Consistent marginals for the spin-3/2 XYZ chain

Each site n ∈ ℤ has a spin Sₙ of length 3/2 (ħ = 1), and

H = Σₙ [−SˣₙSˣₙ₊₁ − 0.5 SʸₙSʸₙ₊₁ − 2 SᶻₙSᶻₙ₊₁].

Bound the ground-state energy per site, e, by requiring a cluster's density matrix to look translation invariant.

Gaps and percentages come from the printed, rounded numbers.

On S₁S₂S₃, sharing each term equally among its copies gives

K = −(1/2) (Sˣ₁Sˣ₂ + Sˣ₂Sˣ₃) − (1/4) (Sʸ₁Sʸ₂ + Sʸ₂Sʸ₃) − Sᶻ₁Sᶻ₂ − Sᶻ₂Sᶻ₃,

whose translates add up to H. The sectors of K begin at −4.523541 for even parity of the number of steps down from all spins up and −4.523541 for odd. So e ≥ −4.52355 (bounds are verified and rounded outwards). Averaged over translations, the true state has the same reduced density matrix (marginal) on S₁S₂ and S₂S₃, and minimizing ⟨K⟩ under that condition raises the bound to −4.51974. To see what matters, each row below requires one more operator to have the same mean on all its copies in the cluster. Each was picked for its gain and simplicity, from up to 13 tried at that step.

operator | copies' means in the previous optimal density matrix | e ≥ | part of the full gain so far
(Sᶻₙ)² | 2.240, 2.234, 2.240 | −4.51994 | 95%
(Sˣₙ)² | 0.785, 0.772, 0.785 | −4.51977 | 99%

The multipliers of these conditions add terms that cancel between translates. Rounded, they give the certificate

K′ = −0.5 Sˣ₁Sˣ₂ − 0.5 Sˣ₂Sˣ₃ − 0.25 Sʸ₁Sʸ₂ − 0.25 Sʸ₂Sʸ₃ − Sᶻ₁Sᶻ₂ − Sᶻ₂Sᶻ₃ + 0.45 (Sᶻ₁)² − 0.9 (Sᶻ₂)² + 0.45 (Sᶻ₃)².

The multiplier of (Sˣₙ)² rounds to zero. The sectors of K′ begin at −4.519931 for even parity and −4.519931 for odd. So e ≥ −4.51994. The last row's −4.51977 uses the multipliers before rounding, and the full −4.51974 uses all the conditions, in separate certificates.

On S₁…S₄, equal shares give −4.52063, and equal marginals on S₁S₂S₃ and S₂S₃S₄ give −4.51650.

operator | copies' means in the previous optimal density matrix | e ≥ | part of the full gain so far
(Sᶻₙ)²(Sᶻₙ₊₁)² | 5.032, 5.017, 5.032 | −4.51672 | 95%
(Sˣₙ)² | 0.785, 0.768, 0.768, 0.785 | −4.51655 | 99%

Rounded, the multipliers of these conditions give

K″ = −0.33 Sˣ₁Sˣ₂ − 0.34 Sˣ₂Sˣ₃ − 0.33 Sˣ₃Sˣ₄ − 0.17 Sʸ₁Sʸ₂ − 0.16 Sʸ₂Sʸ₃ − 0.17 Sʸ₃Sʸ₄ − 0.67 Sᶻ₁Sᶻ₂ − 0.66 Sᶻ₂Sᶻ₃ − 0.67 Sᶻ₃Sᶻ₄ + 0.19 (Sᶻ₁)²(Sᶻ₂)² − 0.38 (Sᶻ₂)²(Sᶻ₃)² + 0.19 (Sᶻ₃)²(Sᶻ₄)² + 0.01 (Sˣ₁)² − 0.01 (Sˣ₂)² − 0.01 (Sˣ₃)² + 0.01 (Sˣ₄)².

The sectors of K″ begin at −4.516521 for even parity and −4.421 for odd. So e ≥ −4.51653. This beats the last row, because rounding has also made the shares of SˣₙSˣₙ₊₁, SʸₙSʸₙ₊₁ and SᶻₙSᶻₙ₊₁ unequal. The full −4.51650 uses all the conditions, in a separate certificate.

Matrix-product states of bond dimension χ give e ≤ −4.51565 (χ = 2) and −4.51569 (χ = 4 to 32). The best product state found has −4.50000, so the correlation energy is about 0.01569. The table's three lower bounds impose no condition, equal means for the terms of H, and equal marginals. The gap from the third to −4.51569 is given relative to the correlation energy.

cluster | states | no condition | terms of H | marginals | gap | time
S₁S₂ | 16 | −4.548 | −4.548 | −4.548 | 206% | 0.02 s
S₁S₂S₃ | 64 | −4.52355 | −4.52355 | −4.51974 | 26% | 0.04 s
S₁…S₄ | 256 | −4.52063 | −4.51652 | −4.51650 | 5.2% | 0.8 s

Hence −4.51650 ≤ e ≤ −4.51569. The lower bound comes from the marginals on S₁…S₄, by a separate certificate that is not printed. On S₁…S₄, operators outside H close 2% of the gap left at −4.51652.

uncertified mean | optimum on 3 spins | on 4 | trial state
SˣₙSˣₙ₊₁ | 0.086 | 0.070 | 0.065
SʸₙSʸₙ₊₁ | −0.073 | −0.063 | −0.061
SᶻₙSᶻₙ₊₁ | 2.235 | 2.239 | 2.240
(Sᶻₙ)² | 2.239 | 2.241 | 2.243
(Sˣₙ)² | 0.776 | 0.771 | 0.770

The optimum has entropy 1.00 bits on S₁S₂S₃ but 1.05 on S₁S₂, a drop that no translation-invariant state can have. On S₁…S₄ the drop is 1.0 bits.

With coefficient g on O = SᶻₙSᶻₙ₊₁, equal marginals within S₁S₂S₃ and freshly optimized trial states with χ ≤ 16 give:

g | e ≥ | e ≤ | product state | gap | ⟨O⟩ at the optimum | in the trial state
−0.5 | −2.250001 | −2.249999 | −2.250000 | too little correlation energy | 0.000 | 0.000
−1 | −2.384 | −2.309 | −2.250 | 127% | 1.263 | 1.452
−2 | −4.51974 | −4.51569 | −4.50000 | 26% | 2.235 | 2.240
−3 | −6.7614 | −6.7598 | −6.7500 | 16% | 2.245 | 2.246
−4 | −9.00807 | −9.00721 | −9.00000 | 12% | 2.248 | 2.248